An electron in an island with two mirror planes and 7 facets

In nm, the crystal is cut out by z ≥ 0, y ≤ 3, x + z ≤ 5 and y + z ≤ 5, with their images under sign changes of x and y. Bound the lowest eigenvalue λ of the continuum −∇² with hard walls, and the confinement energy 38.1λ/m meV for an effective mass of m = 0.13 electron masses.

Bounds are rounded outwards (lower ones down, upper ones up). Gaps, percentages and energies in meV come from the printed bounds.

facet | copies | corners | area | distance from (0, 0, 2) | copies×area/distance
z = 0 | 1 | (−5, −3, 0), (5, −3, 0), (5, 3, 0), (−5, 3, 0) | 60 | 2 | 30
y = 3 | 2 | (−5, 3, 0), (−3, 3, 2), (3, 3, 2), (5, 3, 0) | 16 | 3 | 32/3
x + z = 5 | 2 | (5, −3, 0), (5, 3, 0), (3, 3, 2), (0, 0, 5), (3, −3, 2) | 21√2 | 3√2/2 | 28
y + z = 5 | 2 | (−3, 3, 2), (0, 0, 5), (3, 3, 2) | 9√2 | 3√2/2 | 12

The volume is 40 + 32 + 42 + 18 = 132, and a ball of that volume has a lower level (Faber–Krahn), so λ ≥ 0.9892. A trial state that is constant on scaled copies of the surface gives λ ≤ π²Σ(area/distance)/(3×volume) ≈ π²×80.667/(3×132.00), at most 2.011.

The section at height z has the area S = 60 − 12z for 0 ≤ z ≤ 2 and 100 − 40z + 4z² for 2 ≤ z ≤ 5. By Faber–Krahn in the plane it costs at least V = (2.4048255…)²π/S, so the lowest level of −f″ + Vf is a lower bound. With each slab's least V, integrate −f″ + Vf = 1.14f downwards from f(5) = 0:

down to z | largest S | V ≥ | −f′/f
4.75 | 0.2500 | 72.6 | 8.70
4.5 | 1.000 | 18.1 | 4.51
4.25 | 2.250 | 8.07 | 3.03
4 | 4.000 | 4.54 | 2.24
3.75 | 6.250 | 2.90 | 1.73
3.5 | 9.000 | 2.01 | 1.36
3.25 | 12.25 | 1.48 | 1.08
3 | 16.00 | 1.13 | 0.850
2.75 | 20.25 | 0.897 | 0.650
2.5 | 25.00 | 0.726 | 0.469
2.25 | 30.25 | 0.600 | 0.297
2 | 36.00 | 0.504 | 0.126
1.75 | 39.00 | 0.465 | −0.043
1.5 | 42.00 | 0.432 | −0.226
1.25 | 45.00 | 0.403 | −0.438
1 | 48.00 | 0.378 | −0.710
0.75 | 51.00 | 0.356 | −1.11
0.5 | 54.00 | 0.336 | −1.83
0.25 | 57.00 | 0.318 | −3.82
0 | 60.00 | 0.302 | −146

With no node, λ ≥ 1.14. Among states even under x → −x and y → −y, Liu's Crouzeix–Raviart bound (11560 faces) puts the first two levels above 1.26 and 2.51. Given the second, Lehmann–Goerisch turns each Ritz upper bound into a lower one, here with polynomials on 52 tetrahedra:

degree | functions | lower | upper | gap/upper | time
2 | 61 | 1.341 | 1.440 | 6.9% | 20 ms
3 | 214 | 1.3918 | 1.3957 | 0.28% | 30 ms
4 | 518 | 1.39377 | 1.39409 | 0.023% | 70 ms
6 | 1787 | 1.393944 | 1.393979 | 0.0025% | 0.4 s

With 1.393944 ≤ λ ≤ 1.393979, the energy is 408.532 to 408.544 meV, of which Faber–Krahn proves 71% and the slices 82%. The lowest level that is odd under x → −x lies in [2.2938, 2.2954], by the same method, so it is 263.71 to 264.20 meV higher. The lowest level that is odd under y → −y lies in [2.4087, 2.4119], by the same method, so it is 297.39 to 298.34 meV higher.